Which approximations are provably too low? 6 electrons in 9 orbitals of the molecule [OH][Mg][F]

The molecule FHMgO (SMILES [OH][Mg][F]). Bond lengths in Å: O–H 0.95. We keep 6 electrons in 9 localized RHF/cc-pVDZ orbitals, and freeze the other 24. Filled in the mean field: 1 = σ(O–H), 2 = sp(O), 3 = p(O). Empty: 4 = sp(Mg), 5 = σ*(O–H), 6 = outer π(O–Mg), 7 = outer sp(O), 8 = outer hybrid(O), 9 = outer π(O–H). Outer orbitals lie beyond the valence shells.
H = Σ h_pq E_pq + ½ Σ (pq|rs) (E_pq E_rs − δ_qr E_ps), where E_pq = a†_p↑ a_q↑ + a†_p↓ a_q↓. It is defined by its integrals rounded to whole millihartree, with h_pq = h_qp and (pq|rs) = (qp|rs) = (rs|pq). Only the (pq|pq) of at least 15 and the others of size 80 or more are shown.
h11 = −4080, h22 = −3698, h33 = −3542, h44 = −1515, h55 = −2726, h66 = −2072, h77 = −2098, h88 = −1717, h99 = −1404, h12 = −199, h15 = −654, h18 = −455, h27 = 776, h36 = 754, h39 = −125, h48 = 85, h58 = −246
(11|11) = 837, (11|22) = 614, (11|33) = 613, (11|44) = 288, (11|55) = 721, (11|66) = 556, (11|77) = 553, (11|88) = 619, (11|99) = 684, (22|22) = 776, (22|33) = 644, (22|44) = 312, (22|55) = 549, (22|66) = 581, (22|77) = 663, (22|88) = 567, (22|99) = 623, (33|33) = 695, (33|44) = 321, (33|55) = 541, (33|66) = 612, (33|77) = 567, (33|88) = 553, (33|99) = 649, (44|44) = 258, (44|55) = 272, (44|66) = 304, (44|77) = 294, (44|88) = 293, (44|99) = 308, (55|55) = 707, (55|66) = 504, (55|77) = 505, (55|88) = 539, (55|99) = 595, (66|66) = 570, (66|77) = 529, (66|88) = 500, (66|99) = 562, (77|77) = 604, (77|88) = 507, (77|99) = 540, (88|88) = 544, (88|99) = 568, (99|99) = 705
(12|12) = 52, (13|13) = 54, (15|15) = 180, (16|16) = 23, (17|17) = 21, (18|18) = 98, (19|19) = 94, (23|23) = 46, (25|25) = 29, (26|26) = 23, (27|27) = 159, (28|28) = 36, (29|29) = 27, (34|34) = 15, (35|35) = 23, (36|36) = 142, (37|37) = 18, (38|38) = 29, (39|39) = 95, (46|46) = 23, (47|47) = 21, (56|56) = 26, (57|57) = 26, (58|58) = 62, (59|59) = 33, (67|67) = 31, (68|68) = 23, (69|69) = 22, (78|78) = 26, (89|89) = 15
(11|15) = 90, (11|18) = 165, (11|27) = −138, (11|36) = −140, (11|39) = 110, (11|58) = 101, (22|15) = 158, (22|27) = −203, (22|36) = −168, (33|15) = 152, (33|27) = −159, (33|36) = −170, (55|18) = 130, (55|27) = −122, (55|36) = −121, (66|15) = 130, (66|27) = −148, (66|36) = −155, (77|15) = 129, (77|27) = −168, (77|36) = −144, (88|15) = 115, (88|18) = 88, (88|27) = −103, (88|36) = −102, (99|15) = 106, (99|18) = 82, (99|27) = −130, (99|36) = −133
(15|27) = −95, (15|36) = −95, (27|36) = 114

Which of several standard estimates of the lowest singlet level are too high, and which too low? A trial state can show that one is too high, but only a lower bound that one is too low. The answer is for this Hamiltonian, not the real molecule. The exact low levels and their states were computed first, by diagonalization. No proof relies on them, but they were used to pose the problem, and help to choose where to start and when to stop. A ket such as |22ud00000⟩ is the normalized, spin-adapted configuration with those occupations n1, n2, …, where u and d are single electrons that raise and lower the running spin by ½ (Condon–Shortley phases, creators in orbital order). Numbers are shown rounded, so 0.00 need not be exactly zero, and bounds are rounded outwards. Any number whose inputs aren't all shown comes from unrounded values, and a list of the lowest or largest may stop within a tie.

Setting up
E₁ ≤ E₂ ≤ … are the levels of H on the 2520 singlet configurations of 6 electrons.
Measure energies from ⟨222000000|H|222000000⟩ = 2h11 + 2h22 + 2h33 + (11|11) + (22|22) + (33|33) + 4(11|22) + 4(11|33) + 4(22|33) − 2(12|12) − 2(13|13) − 2(23|23) = −2·4080 − 2·3698 − 2·3542 + 837 + 776 + 695 + 4·614 + 4·613 + 4·644 − 2·52 − 2·54 − 2·46 = −13152. The mean field of |222000000⟩, F_pq = h_pq + Σ_r n_r [(pq|rr) − ½(pr|rq)], has F11 = −895, F22 = −504, F33 = −433, F44 = 296, F55 = 664, F66 = 1238, F77 = 1270, F88 = 1598, F99 = 2292, F12 = −120, F45 = 105, F47 = −20, F48 = −41, F58 = 169, F69 = −22 and F78 = −67, with the rest at most 9 in size.
The lowest diagonal energies:
  |222000000⟩ at 0
  ⟨22ud00000|H|22ud00000⟩ = F44 − F33 − (33|44) + 2(34|34) = 296 + 433 − 321 + 2·15 = 438 (p(O) → sp(Mg))
  ⟨2u2d00000|H|2u2d00000⟩ = F44 − F22 − (22|44) + 2(24|24) = 296 + 504 − 312 + 2·11 = 510 (sp(O) → sp(Mg))

The estimates (all computed, from |222000000⟩)
  MP2: −71.4
  Epstein–Nesbet second order: −180²/2138 − 166²/2631 − 159²/2594 − … = −98.8
  Davidson's correction: CISD gives −77.806 with the weight 0.976 on |222000000⟩, and (2 − 0.97573) times that is −79.69
  linearized CCSD: −79.80
  CCSD: −79.40
  CCSD(T): −79.57

A trial state for E₁
Let ψ be the normalized lowest state in a trial space of selected configurations, with the mean μ (an upper bound), the residual r = (H − μ)ψ and the variance σ² = |r|². Select |222000000⟩. Then μ = 0.0 and σ² = 262000.

To second order, E₁ ≈ −98. So try to prove E₁ < −71.4, which takes an upper bound on E₁.

Improving the trial state for E₁
Adding a configuration f, with residual r and Δ = H_ff − μ, should lower μ by the second-order gain √(Δ²/4 + r²) − Δ/2 ≈ r²/Δ. Each addition cancels its share of σ², but brings new residuals.
Candidates to add:
  |220002000⟩: r = 142, Δ = 2443, gain 8.2, share 8%
  |2uu00dd00⟩ (sp(O) p(O) → outer π(O–Mg) outer sp(O)): r = 166, Δ = 2631, gain 10, share 11%
  |2ud00ud00⟩: r = −132, Δ = 2443, gain 7.1, share 7%
  |202000200⟩ (sp(O)² → outer sp(O)²): r = 159, Δ = 2594, gain 9.7, share 10%
  |u2u0dd000⟩: r = 131.6, Δ = 2389, gain 7.2, share 7%
  |u2d0ud000⟩: r = 114, Δ = 2181, gain 5.9, share 5%
  |uu20d0d00⟩: r = 135, Δ = 2471.5, gain 7.4, share 7%
  |ud20u0d00⟩: r = 112, Δ = 2238.5, gain 5.6, share 5%
  |022020000⟩ (σ² → σ*²): r = 180, Δ = 2138, gain 15, share 12%
This step's goal is to bring the upper bound on E₁ below −71.5. Steps of up to six configurations were tried, but the best of each size falls short of that. The step taken has one more, so as not to split a near-tie in the estimates. Add all but |u2u0dd000⟩ and |uu20d0d00⟩, the best seven of these for μ. Then μ = −54.8 and σ² = 89600. Choosing by gain gives μ = −53.5, σ² = 91300.
The largest |r| are 93 on |220000002⟩, 92 on |022000020⟩ and 91 on |u2u0000dd⟩. Totals above each cut:
  above 50: 11 configurations, gain 19, share 76%
  above 20: 31 configurations, gain 23, share 91%
Add all above 50, which takes the trial space from eight to 19 configurations. Then μ = −72.46 and σ² = 25100.

Hence E₁ ≤ −72.4, which is below −71.4. So MP2 is too high.

To second order, E₁ ≈ −80. So try to prove E₁ > −98.8, which takes a lower bound on E₁.

A lower bound on E₁
The bootstrap bounds an operator from below by writing it, at fixed electron number and spin, as a constant plus spin-summed squares |O|² = O†O of combinations of aa, a†a† or a†a (the P, Q and G conditions). Its certificates are checked exactly but not printed. The bootstrap of H itself gives E₁ ≥ −86.9. Below, S_pq = ½ a†_p σ a_q is a spin density. In |222000000⟩ the squares add up to 86.9, with 62 from densities, 9 from spin densities, 6 from hole pairs and the rest from electron pairs. That includes 53 from 288|E_27 + 0.9E_36 − 0.9E_15 − 0.6E_18 − 0.2E_51 + …|² and 7.5 from 209|S_36 + S_27 − 0.8S_15 − 0.6S_18 + 0.1S_51 + …|².

Hence E₁ ≥ −86.9, which is above −98.8. So Epstein–Nesbet second order is too low.

To second order, E₁ ≈ −79.72. So try to prove E₁ < −79.4, which takes an upper bound on E₁.

Improving the trial state for E₁
The largest |r| are 48 on |u2u0d000d⟩, 34 on |202000020⟩ and 34 on |0uu02dd00⟩. Totals above each cut:
  above 20: 21 configurations, gain 4.2, share 63%
  above 10: 56 configurations, gain 6.4, share 89%
  above 5: 95 configurations, gain 7.1, share 97%
  above 2: 137 configurations, gain 7.2, share 99.1%
Add all above 5, which takes the trial space from 19 to 114 configurations. Then μ = −79.3 and σ² = 1570.
The largest |r| are 7.7 on |ud2ud0000⟩, 7.2 on |002020020⟩ and 6.5 on |000022200⟩. Totals above each cut:
  above 5: seven configurations, gain 0.092, share 18%
  above 3: 40 configurations, gain 0.24, share 48%
  above 2: 109 configurations, gain 0.34, share 75%
Add all above 3, which takes the trial space from 114 to 154 configurations. Then μ = −79.57 and σ² = 792.

Hence E₁ ≤ −79.57, which is below −79.4. So CCSD is too high.

To second order, E₁ ≈ −79.75. So try to prove E₁ < −79.57, which takes an upper bound on E₁.

Improving the trial state for E₁
The largest |r| are 3.1 on |02u0d00ud⟩, 2.9 on |002ud0200⟩ and 2.9 on |0uu0d002d⟩. Totals above each cut:
  above 3: one configuration, gain 0.0018, share 1%
  above 2: 63 configurations, gain 0.088, share 47%
  above 1: 199 configurations, gain 0.15, share 84%
Add all above 2, which takes the trial space from 154 to 217 configurations. Then μ = −79.658 and σ² = 411.

Hence E₁ ≤ −79.65, which is below −79.57. So CCSD(T) is too high. That uses up the work allowed for deciding.

Result
E₁ lies in [−86.9, −79.65], which bounds each estimate's error:
  MP2, at −71.38: [8.2, 15.6], too high
  Epstein–Nesbet second order, at −98.751: [−19.2, −11.8], too low
  Davidson's correction, at −79.694: [−0.05, 7.21], undecided
  linearized CCSD, at −79.796: [−0.15, 7.11], undecided
  CCSD, at −79.402: [0.24, 7.50], too high
  CCSD(T), at −79.569: [0.08, 7.34], too high
Diagonalization gives E₁ = −79.74 (computed).